A particle in a polyiamond of 41 triangles

·· ·· ▼A ▲B ·· ·· ·· ·· ·· ··
·· ·· ·· ▼C ▲D ▼E ▲F ·· ·· ··
·· ▲G ▼H ▲I ▼J ▲K ▼L ▲M ·· ··
▲N ▼O ▲P ▼Q ▲R ▼S ▲T ▼U ▲V ▼W
▼X ▲Y ▼Z ▲a ▼b ▲c ▼d ▲e ▼f ▲g
·· ▼h ·· ▼i ▲j ▼k ▲l ▼m ▲n ▼o

These equilateral triangles of side 1 are joined along their common edges. Bound the lowest eigenvalue λ₁ of the continuum −∇² with hard walls. Which corners limit the accuracy?

Bounds are rounded outwards (lower ones down, upper ones up), and the tabulated levels μ are rounded down. Gaps come from the printed bounds.

The area is 41√3/4, so Faber–Krahn gives λ₁ ≥ 1.023. Along the three lattice directions, chord lengths ℓ are at most (6, 5, 4) in J, S, T and d; (5, 5, 4) in P, Q, U and Z; (6, 4, 4) in K. Each chord costs at least π²/ℓ², |∇ψ|² is 2/3 of the three squared derivatives' sum, and no triangle, listed or not, has a smaller Σ1/ℓ² than the first, so λ₁ ≥ (2π²/3)(1/36 + 1/25 + 1/16) ≥ 0.8571.

Crouzeix–Raviart functions are linear on each triangle and match only at edge midpoints. Their lowest level μ obeys μu = 16u − 4s, where s sums u over the other edges of an edge's two triangles. By Collatz–Wielandt, the largest s/u for any positive u on the 51 inner edges bounds μ from below:

edge | u | s | s/u ≤
AB | 2 | 6 | 3.000
BC | 6 | 2 + 20 = 22 | 3.667
CD | 20 | 6 + 22 + 46 = 74 | 3.700
DE | 22 | 20 + 46 + 14 = 80 | 3.637
DJ | 46 | 20 + 22 + 61 + 68 = 171 | 3.718
EF | 14 | 22 + 30 = 52 | 3.715
FL | 30 | 14 + 59 + 36 = 109 | 3.634
GH | 18 | 25 + 41 = 66 | 3.667
GO | 25 | 18 + 24 + 49 = 91 | 3.640
HI | 41 | 18 + 61 + 72 = 151 | 3.683
IJ | 61 | 46 + 41 + 72 + 68 = 227 | 3.722
IQ | 72 | 41 + 61 + 73 + 90 = 265 | 3.681
JK | 68 | 46 + 61 + 59 + 85 = 251 | 3.692
KL | 59 | 30 + 68 + 85 + 36 = 219 | 3.712
KS | 85 | 68 + 59 + 97 + 92 = 316 | 3.718
LM | 36 | 30 + 59 + 43 = 132 | 3.667
MU | 43 | 36 + 73 + 50 = 159 | 3.698
NO | 24 | 25 + 12 + 49 = 86 | 3.584
NX | 12 | 24 + 20 = 44 | 3.667
OP | 49 | 25 + 24 + 73 + 60 = 182 | 3.715
PQ | 73 | 72 + 49 + 60 + 90 = 271 | 3.713
PZ | 60 | 49 + 73 + 42 + 59 = 223 | 3.717
QR | 90 | 72 + 73 + 97 + 93 = 335 | 3.723
RS | 97 | 85 + 90 + 93 + 92 = 360 | 3.712
Rb | 93 | 90 + 97 + 75 + 84 = 346 | 3.721
ST | 92 | 85 + 97 + 73 + 86 = 341 | 3.707
TU | 73 | 43 + 92 + 86 + 50 = 271 | 3.713
Td | 86 | 92 + 73 + 82 + 72 = 319 | 3.710
UV | 50 | 43 + 73 + 25 + 42 = 183 | 3.660
VW | 25 | 50 + 42 = 92 | 3.680
Vf | 42 | 50 + 25 + 51 + 28 = 154 | 3.667
XY | 20 | 12 + 42 + 17 = 71 | 3.550
YZ | 42 | 60 + 20 + 17 + 59 = 156 | 3.715
Yh | 17 | 20 + 42 = 62 | 3.648
Za | 59 | 60 + 42 + 75 + 42 = 219 | 3.712
ab | 75 | 93 + 59 + 42 + 84 = 278 | 3.707
ai | 42 | 59 + 75 + 20 = 154 | 3.667
bc | 84 | 93 + 75 + 82 + 62 = 312 | 3.715
cd | 82 | 86 + 84 + 62 + 72 = 304 | 3.708
ck | 62 | 84 + 82 + 31 + 33 = 230 | 3.710
de | 72 | 86 + 82 + 51 + 47 = 266 | 3.695
ef | 51 | 42 + 72 + 47 + 28 = 189 | 3.706
em | 47 | 72 + 51 + 28 + 23 = 174 | 3.703
fg | 28 | 42 + 51 + 10 = 103 | 3.679
go | 10 | 28 + 9 = 37 | 3.700
ij | 20 | 42 + 31 = 73 | 3.650
jk | 31 | 62 + 20 + 33 = 115 | 3.710
kl | 33 | 62 + 31 + 28 = 121 | 3.667
lm | 28 | 47 + 33 + 23 = 103 | 3.679
mn | 23 | 47 + 28 + 9 = 84 | 3.653
no | 9 | 10 + 23 = 33 | 3.667

So μ ≥ 16 − 4×67/18 = 10/9, from QR. Liu's bound 1/λ₁ ≤ 1/μ + (0.1893h)² allows for what such functions miss on triangles of side h. With h = 1 it gives λ₁ ≥ 1.068. From above, take a continuous piecewise linear ψ with these values on the lattice with h = 1/2, where dots lie on the wall:

         ·   ·   ·
           ·   0   ·
             ·   0   ·   ·   ·
               ·   2   3   3   ·
         ·   ·   ·   6   7   5   ·
       ·   3   6   9  11  10   6   ·
     ·   4   8  12  15  15  12   7   ·   ·   ·
   ·   4   8  13  16  18  17  13   7   2   ·
 ·   2   6  10  14  17  18  16  12   6   ·
   ·   3   5   9  13  16  16  13   9   4   ·
     ·   1   ·   7  10  12  11   9   5   2   ·
       ·   ·   ·   4   6   6   5   4   2   ·
         ·       ·   ·   ·   ·   ·   ·   ·

With Σψ² = 5827 and Σψψ′ = 16033 over neighbouring pairs, λ₁ ≤ 32(17481 − 16033)/(17481 + 16033) ≤ 1.383. On finer meshes, the same two methods give:

h | edges | μ | lower | upper | gap/upper | time
1/2 | 225 | 1.254 | 1.240 | 1.371 | 9.6% | 20 ms
1/4 | 942 | 1.283 | 1.279 | 1.327 | 3.6% | 30 ms
1/8 | 3852 | 1.294 | 1.293 | 1.312 | 1.4% | 0.1 s
1/16 | 15576 | 1.2994 | 1.2991 | 1.3061 | 0.54% | 1.4 s (also bounding λ₂ to λ₅)

The finest mesh also proves λ₂ ≥ ρ = 2.8. For a normalized trial state u of energy Λ < ρ and a field σ with div σ = −Λu, let η² = ∫|σ − ∇u|². Lehmann–Goerisch gives 1/λ₁ ≤ 1/Λ + ρη²/(Λ²(ρ − Λ)).

degree | triangles | η² | lower | upper Λ | gap/upper | time
2 | 164 | 0.0126 | 1.288 | 1.312 | 1.8% | 20 ms
4 | 164 | 0.0032 | 1.2986 | 1.3046 | 0.46% | 40 ms
2 | 280, graded | 0.00174 | 1.3009 | 1.3042 | 0.25% | 30 ms
4 | 396, graded | 1.5×10⁻⁵ | 1.302602 | 1.302631 | 0.0022% | 80 ms

At a corner of angle θ, ψ grows as r to the power 180°/θ. With degree 4 and no grading, the small triangles that touch singular corners hold these shares of η²:

corner shared by | angle | exponent | share
CDHIJ | 300° | 3/5 | 46.0%
YZahi | 300° | 3/5 | 43.3%
MUVW | 240° | 3/4 | 5.9%
VWfg | 240° | 3/4 | 3.6%
BCDE | 240° | 3/4 | 0.7%
the other seven together | – | – | 0.1%

The rest of the mesh holds 0.4%.